The saturation field of the spin-1 Heisenberg chain with single-ion anisotropy and biquadratic exchange

Each site n ∈ ℤ has a spin Sₙ of length 1 (ħ = 1), and

H = H₀ − h Sᶻ_total, with H₀ = Σₙ [Sₙ·Sₙ₊₁ + (Sᶻₙ)² − (Sₙ·Sₙ₊₁)²].

Bracket h_sat, the least h at which the polarized state is a ground state.

Bounds and percentage ranges are rounded outwards (lower ends down, upper ends up). Excesses come from the printed numbers.

The polarized state has ⟨H₀⟩ = 2 × 1 − 1 = 1 per site. A magnon (one spin lowered by a step) of momentum k costs h + T(k), with T(k) = −3 + 2 cos k.

With u = cos k, h + T = h + 2u − 3. This is h − 1 at k = 0 and h − 5 at k = π. Over all k, the largest root in h occurs at k = π. Below it a magnon lowers the energy, so h_sat ≥ h₁ = 5, where h + T = 2(u + 1).

N magnons that change H₀ by E prove h_sat ≥ −E/N. A site named twice is lowered twice. On Bloch sums of the magnon pairs S₁S₁, S₁S₂, S₁S₃ and S₁S₄ with momentum 0, H₀ changes by [[−8, 4, 0, 0], [4, −6, 2, 0], [0, 2, −6, 2], [0, 0, 2, −6]], with lowest level at most −11.4641, so h_sat ≥ 5.7320, above h₁. Each row below limits the span from the first magnon to the last, in sites, which cramps the larger N.

N | greatest span | states | momentum | mean span | h_sat ≥ | above h₁?
2 | 48 | 49 | 0 | 0.6 | 5.7370 | yes
3 | 24 | 324 | π | 6.8 | 5.4967 | yes
4 | 12 | 430 | 0 | 7.1 | 5.6950 | yes
5 | 8 | 378 | π | 6.2 | 5.4400 | yes
6 | 6 | 216 | 0 | 5.4 | 5.0440 | yes

The two magnons favour S₁S₁ (52%), S₁S₂ (39%) and S₁S₃ (7.4%), with the rest spread over other configurations.

From above, H is the sum of the translates of

K = S₁·S₂ + (1/2) [(Sᶻ₁)² + (Sᶻ₂)²] − (S₁·S₂)² − h[(1/2) (Sᶻ₁ + Sᶻ₂)],

whose polarized state lies below all its states with 1, 2, 3 and 4 magnons beyond h ≈ 5.000, 6.3723, 1.667 and 0.000, so h_sat ≤ 6.373. Longer runs of sites, and added terms that cancel between translates, give these upper bounds:

cluster | equal shares | best terms added | excess over 5.7370 | time
S₁S₂ | 6.373 | 6.373 | 11% | 0.04 s
S₁S₂S₃ | 6.864 | 6.00001 | 4.6% | 0.07 s
S₁…S₄ | 6.800 | 5.856 | 2.1% | 0.1 s
S₁…S₅ | 6.667 | 5.792 | 0.96% | 0.3 s

So 5.7370 ≤ h_sat ≤ 5.792, which exceeds h₁ by 14.7 to 15.9%. The lower bound comes from the row with N = 2 and greatest span 48, and the upper from the row S₁…S₅, by separate certificates that are not printed.

With coupling g on (Sₙ·Sₙ₊₁)², and 2, 3 and 4 magnons kept within spans of only 32, 16 and 10 sites, which can understate or hide their binding:

g | h₁ | reached at | from 2 to 4 magnons | best upper bound on S₁…S₅
−0.25 | 5 | k = π | not needed | 5.0001
−0.5 | 5 | k = π | not needed | 5.0001
−1.5 | 5 | k = π | 6.8702 (N = 2) | 6.8946
−2 | 5 | k = π | 8.0647 (N = 2) | 8.0775
−3 | 5 | k = π | 10.5100 (N = 2) | 10.5151